BH⁵⁺ at a bond length of 1.5, lowest δ state: from a local energy fitted at a few configurations to a proof

An electron moves around two fixed nuclei on the z axis: A, of charge 5, at z = −0.75, and B, of charge 1, at z = 0.75. The boron nucleus is A, not B. The electron's distances are a from A and b from B. E is the lowest level with angular momentum 2 about the z axis. In atomic units, without the constant Coulomb energy between A and B,
  H = −∇²/2 + V, with V = −5/a − 1/b.
A large variational calculation gives E ≈ −1.83883 (computed), and the continuum for this symmetry starts at 0. The task is to prove a lower bound without a basis set.

The configurations are |a − b| ≤ 1.5 ≤ a + b. Let c = (a² + b² − 2.25)/(2ab), the cosine of the angle between the directions to A and B. The lowest state is unique and has no nodes beyond those that its symmetry forces, so it is χ times a function of a and b, where χ = (x + iy)². As ∇²χ = 0, ∇²(χf) = χΔf, where Δf = ∇²f + 2∇χ·∇f/χ. Then
  |∇a|² = 1, |∇b|² = 1, ∇a·∇b = c, Δa = 6/a, Δb = 6/b.

The local energy of φ = χ exp(−S) is
  W = Hφ/φ = V + ΔS/2 − |∇S|²/2.
For any state ψ of this form, integration by parts gives ⟨ψ|H − W|ψ⟩ = ∫|∇ψ − ψ∇φ/φ|²/2 ≥ 0, so E ≥ inf W (Barta's inequality). Here S must be finite inside the region. It may have cusps, but no kink across a surface, which would add a delta function to W. It is easy to choose the coefficients that maximize the lowest W on a sample of configurations, but that proves nothing, since the optimum tends to push W down wherever it is not sampled. So minimize W numerically to find a counterexample, a simple configuration where W is lower, add it to the sample, and optimize again. The coefficients are rounded one at a time, optimizing the rest again. Rounding can lower W a little. The final bound is a round number just below inf W, and its gap to E comes from the printed numbers. Where W can diverge, the constraint is that its leading coefficient is not negative. Limits are for ε → 0⁺.

Take S = αa + βb + γ(a − b)² + δ ln(30 + a² + b²), for which
  W = (3α − 5)/a + 6γ(a − b)/a + (3β − 1)/b − 6γ(a − b)/b + 2γ − 2γc + 14δ/(30 + a² + b²) − 2δa²/(30 + a² + b²)² − 2δb²/(30 + a² + b²)² − 4δabc/(30 + a² + b²)² − (α + 2γ(a − b) + 2δa/(30 + a² + b²))²/2 − (β − 2γ(a − b) + 2δb/(30 + a² + b²))²/2 − c(α + 2γ(a − b) + 2δa/(30 + a² + b²))(β − 2γ(a − b) + 2δb/(30 + a² + b²)).
The last two terms of S were picked by scanning about 35 simple ones, with constants sized from the variational wave function. That scan already optimized S over all configurations, and proved E ≥ −1.8462 with
  S = 1.58a + 0.221b − 0.04(a − b)² + 0.33 ln(30 + a² + b²).
Here the coefficients are found again from a sample, and the known optimum's gap to E sets how finely to round, and when to stop.

Begin with a sample of typical configurations, drawn at random from the variational wave function and moved to the nearest points of a coarse grid:
  a = 1.5, b = 2 (on the side of A): W ≈ −3.8333 + 2α + 1.5β + 0.16667γ + 0.37061δ − (0.70711α + 0.4714β − 0.2357γ + 0.11054δ)² − (0.52705β + 0.52705γ + 0.058157δ)²
  a = 1.25, b = 2.25 (on the side of A): W ≈ −4.4444 + 2.4α + 1.3333β − 1.6889γ + 0.36585δ − (0.70711α + 0.54997β − 0.31427γ + 0.11584δ)² − (0.44444β + 0.88889γ + 0.054608δ)²
  a = 2, b = 1.5 (on the side of B): W ≈ −3.1667 + 1.5α + 2β + 0.16667γ + 0.37061δ − (0.70711α + 0.4714β + 0.2357γ + 0.11704δ)² − (0.52705β − 0.52705γ + 0.043618δ)²
  a = 2.5, b = 3 (on the side of A): W = −α²/2 − 13αβ/15 + 2αγ/15 − 204αδ/905 − β²/2 − 2βγ/15 − 124βδ/543 − 2γ²/15 − 8γδ/2715 − 904δ²/32761 + 6α/5 + β + γ/15 + 9232δ/32761 − 7/3
  a = 3, b = 2.5 (on the side of B): W ≈ −2.06667 + α + 1.2β + 0.0666667γ + 0.281798δ − (0.707107α + 0.612826β + 0.0942809γ + 0.161476δ)² − (0.352767β − 0.352767γ + 0.0389798δ)²

Round 1. The best coefficients for the sample are about δ = 19, γ = −0.3, β = −2.004 and α = −0.5986, and the lowest W in it is then −1.7023. That is above the computed E, so W must be lower somewhere else.
A counterexample is a = 1.5 + ε, b = ε (at B), where
  εW → 3β − 9γ − 1.
With these coefficients that is −4.3, so W → −∞. Add it to the sample.

Round 2. The best coefficients for the sample are about δ = 8.4, γ = −0.263, β = −0.455 and α = 0.3442, and the lowest W in it is then −1.8095. That is above the computed E, so W must be lower somewhere else.
A counterexample is a = ε, b = 1.5 + ε (at A), where
  εW → 3α − 9γ − 5.
With these coefficients that is −1.6, so W → −∞. Add it to the sample.

Round 3. The best coefficients for the sample are about δ = 3.6, γ = −0.163, β = −0.155 and α = 1.178, and the lowest W in it is then −1.8356. That is above the computed E, so W must be lower somewhere else.
A counterexample is a = 0.25, b = 1.25 (between A and B, on the side of A), where
  W ≈ −20.8 + 12α + 2.4β − 15.2γ + 0.441δ − (0.707α − 0.707β − 2.83γ − 0.0447δ)².
With these coefficients that is −4.52. Add it to the sample.

Round 4. The best coefficients for the sample are about δ = 0.42, γ = −0.0396, β = 0.2146 and α = 1.5627, and the lowest W in it is then −1.8432.
A counterexample is a = 1.53, b = 0.03 (on the axis, on the side of B), where
  W ≈ −36.6013 + 1.96078α + 100β − 294.118γ + 0.428223δ − (0.707107α + 0.707107β + 0.0682143δ)².
With these coefficients that is −1.9025. Add it to the sample.

Round 5. The best coefficients for the sample are about δ = 0.42, γ = −0.0398, β = 0.215 and α = 1.5623, and the lowest W in it is then −1.8432.
A counterexample is a = 1.7, b = 0.2 (on the axis, on the side of B), where
  W ≈ −7.94118 + 1.76471α + 15β − 39.7059γ + 0.418486δ − (0.707107α + 0.707107β + 0.0815975δ)².
With these coefficients that is −1.8698. Add it to the sample.

Round 6. The best coefficients for the sample are about δ = 0.42, γ = −0.0402, β = 0.216 and α = 1.5615, and the lowest W in it is then −1.8435.
A counterexample is a = 0.5, b = 1.4 (on the side of A), where
  W ≈ −10.7143 + 6α + 2.14286β − 4.88571γ + 0.430464δ − (0.707107α − 0.0202031β − 1.30916γ + 0.0201968δ)² − (0.706818β + 1.27227γ + 0.0614434δ)².
With these coefficients that is −1.8691. Add it to the sample.

Round 7. The best coefficients for the sample are about δ = 0.36, γ = −0.0386, β = 0.2216 and α = 1.5707, and the lowest W in it is then −1.8441.
A counterexample is a = 2, b = 0.5 (on the axis, on the side of B), where
  W ≈ −4.5 + 1.5α + 6β − 13.5γ + 0.3981δ − (0.70711α + 0.70711β + 0.10323δ)².
With these coefficients that is −1.8517. Add it to the sample.

Round 8. The best coefficients for the sample are about δ = 0.36, γ = −0.039, β = 0.222 and α = 1.5701, and the lowest W in it is then −1.8444.
A counterexample is a = 0.8, b = 1.6 (on the side of A), where
  W ≈ −6.875 + 3.75α + 1.875β − 1.7422γ + 0.41416δ − (0.70711α + 0.2624β − 0.71153γ + 0.059369δ)² − (0.65662β + 1.0506γ + 0.063288δ)².
With these coefficients that is −1.8527. Add it to the sample.

Round 9. The best coefficients for the sample are about δ = 0.31, γ = −0.038, β = 0.2273 and α = 1.5775, and the lowest W in it is then −1.8450.
A counterexample is a = 1.1, b = 1.9 (on the side of A), where
  W ≈ −5.0718 + 2.7273α + 1.5789β − 1.067γ + 0.38988δ − (0.70711α + 0.43475β − 0.43577γ + 0.092122δ)² − (0.55767β + 0.89226γ + 0.060859δ)².
With these coefficients that is −1.8478. Add it to the sample.

Round 10. The best coefficients for the sample are about δ = 0.36, γ = −0.0408, β = 0.217 and α = 1.5762, and the lowest W in it is then −1.8452.
A counterexample is a = 1, b = 1.6 (on the side of A), where
  W ≈ −5.625 + 3α + 1.875β − 0.1688γ + 0.4085δ − (0.7071α + 0.2895β − 0.5012γ + 0.06974δ)² − (0.6451β + 0.7742γ + 0.06152δ)².
With these coefficients that is −1.8481. Add it to the sample.

Round 11. The best coefficients for the sample are about δ = 0.32, γ = −0.0393, β = 0.223 and α = 1.58, and the lowest W in it is then −1.8456.
A counterexample is a = 1.2, b = 1.9 (on the side of A), where
  W ≈ −4.693 + 2.5α + 1.579β − 0.5175γ + 0.3866δ − (0.7071α + 0.4342β − 0.3821γ + 0.09549δ)² − (0.5581β + 0.7813γ + 0.06051δ)².
With these coefficients that is −1.8463. Add it to the sample.

Round 12. The best coefficients for the sample are about δ = 0.33, γ = −0.04, β = 0.2203 and α = 1.5805, and the lowest W in it is then −1.8457.
No configuration is much lower now. With S = 1.5805a + 0.2203b − 0.04(a − b)² + 0.33 ln(30 + a² + b²), the inequality W ≥ −1.8463, with its denominators cleared, was verified rigorously for all configurations by Bernstein subdivision. That proves E ≥ −1.8463, which leaves a gap of 0.0075 to the computed E. This bound is worse than the −1.8462 that the scan had already proved. Without rounding, the lowest W in the sample could reach −1.8456 (computed). So no coefficients can give more than about that, and the rest of the gap needs more terms.